Critical couplings of the Woods–Saxon well of radius 8, from Birman–Schwinger traces

In the continuum in three dimensions, H = −∇² − g v(r) (ħ = 1, mass ½), with v(r) = 1/(1 + e^(r − 8)). Bound states with ℓ = 3 appear at couplings g₁ < g₂ < …. Bound the first two from the sums Tₙ = Σⱼ gⱼ⁻ⁿ, then repeat for ℓ = 4 and for ℓ = 5.

Bounds are rounded outwards (lower ones down, upper ones up). Percentages come from the printed numbers.

At zero energy the radial function is r³f, with f″ + 8f′/r = −g v f and f(0) = 1. It decays when the Jost function D(g) = f(∞) vanishes. Expanding f = Σ(−g)ⁿfₙ gives f₀ = 1 and fₙ₊₁(r) = ∫₀^r s v(s) [1 − (s/r)⁷] fₙ(s) ds/7, and these nested integrals were enclosed with piecewise Taylor polynomials in 0.8 s. With D = Σ(−g)ⁿdₙ:

d₁ = ∫ r v dr/7 ≈ 4.806371
d₂ ≈ 9.490084, d₃ ≈ 10.60101, d₄ ≈ 7.713747, d₅ ≈ 3.968435, d₆ ≈ 1.524176

Decimals are shown rounded, and later steps use unrounded values. D is the determinant Π(1 − g/gⱼ) of a positive kernel, so T₁ = d₁, T₂ = d₁T₁ − 2d₂, and so on by Newton's identities:

T₂ ≈ 23.1012044 − 18.9801676 ≈ 4.121037
T₃ ≈ 19.807233 − 45.612866 + 31.803037 ≈ 5.997404
T₄ ≈ 28.825750 − 39.108985 + 50.952400 − 30.854990 ≈ 9.814175
T₅ ≈ 16.70890, T₆ ≈ 28.89048

Positivity means Tₙ^(−1/n) < g₁ < Tₙ₋₁/Tₙ. By Bonferroni's inequalities, the first zero of D cut off at order n is a lower bound for odd n and an upper one for even n. A validated node count gives 0.571742 < g₁ < 0.571743, and brackets give each printed bound's relative error, from the middle of that interval.

n | Tₙ^(−1/n) | Tₙ₋₁/Tₙ | zero at order n
1 | 0.208 (64%) | none | 0.208 (64%)
2 | 0.492 (14%) | 1.167 (104%) | none
3 | 0.550 (3.8%) | 0.688 (20%) | 0.362 (37%)
4 | 0.5649 (1.2%) | 0.612 (7.0%) | none
5 | 0.5693 (0.43%) | 0.588 (2.8%) | 0.503 (12%)
6 | 0.57087 (0.15%) | 0.5784 (1.2%) | none

Four traces also define a 2×2 Ritz problem, (T₁ − gT₂)(T₃ − gT₄) = (T₂ − gT₃)², or g² − 5.017077g + 2.646010 = 0. Its roots G₁ ≈ 0.59889 and G₂ ≈ 4.4182 give g₁ ≤ 0.599, 1.5 times closer than T₃/T₄, and g₂ ≤ 4.42. Taking G₂⁻⁴ ≈ 0.00262 out of T₄ raises that trace's bound from 0.564984 to g₁ ≥ 0.565022, which removes 0.56% of its error. Taking G₁⁻³ ≈ 4.6554 out of T₃ gives g₂ ≥ 0.90, which is 28% below the node count's g₂ ≈ 1.2586.

For ℓ = 4, the kernel is [1 − (s/r)⁹]/9:
d₁ = ∫ r v dr/9 ≈ 3.738289
d₂ ≈ 5.993387, d₃ ≈ 5.605200, d₄ ≈ 3.493650
T₂ ≈ 13.97480 − 11.98677 ≈ 1.988030
T₃ ≈ 7.4318286 − 22.4050094 + 16.8156008 ≈ 1.842420
T₄ ≈ 6.887498 − 11.915030 + 20.953857 − 13.974598 ≈ 1.951727
Then g² − 7.482466g + 6.044808 = 0, so 0.846 ≤ g₁ ≤ 0.922 and, from T₃, 1.21 ≤ g₂ ≤ 6.57.

For ℓ = 5, the kernel is [1 − (s/r)¹¹]/11:
d₁ = ∫ r v dr/11 ≈ 3.058600
d₂ ≈ 4.125308, d₃ ≈ 3.315415, d₄ ≈ 1.805712
T₂ ≈ 9.355033 − 8.250616 ≈ 1.104417
T₃ ≈ 3.3779697 − 12.6176669 + 9.9462439 ≈ 0.7065467
T₄ ≈ 2.16104353 − 4.55606035 + 10.14052675 − 7.22284840 ≈ 0.5226615
Then g² − 10.48712g + 12.06369 = 0, so 1.176 ≤ g₁ ≤ 1.32 and, from T₃, 1.55 ≤ g₂ ≤ 9.18.

In these two cases node counts give g₁ ≈ 0.86284 and 1.2100, and g₂ ≈ 1.6862 and 2.1699, so g₂/g₁ goes from 2.20 to 1.95 and 1.79. Bargmann's 1/T₁ now falls short of g₁ by 69% and 73%, and T₂^(−1/2) by 18% and 21%. These intervals don't order the second ℓ = 3 level and the first ℓ = 5 level, which the node count puts at g ≈ 1.2586 and 1.2100.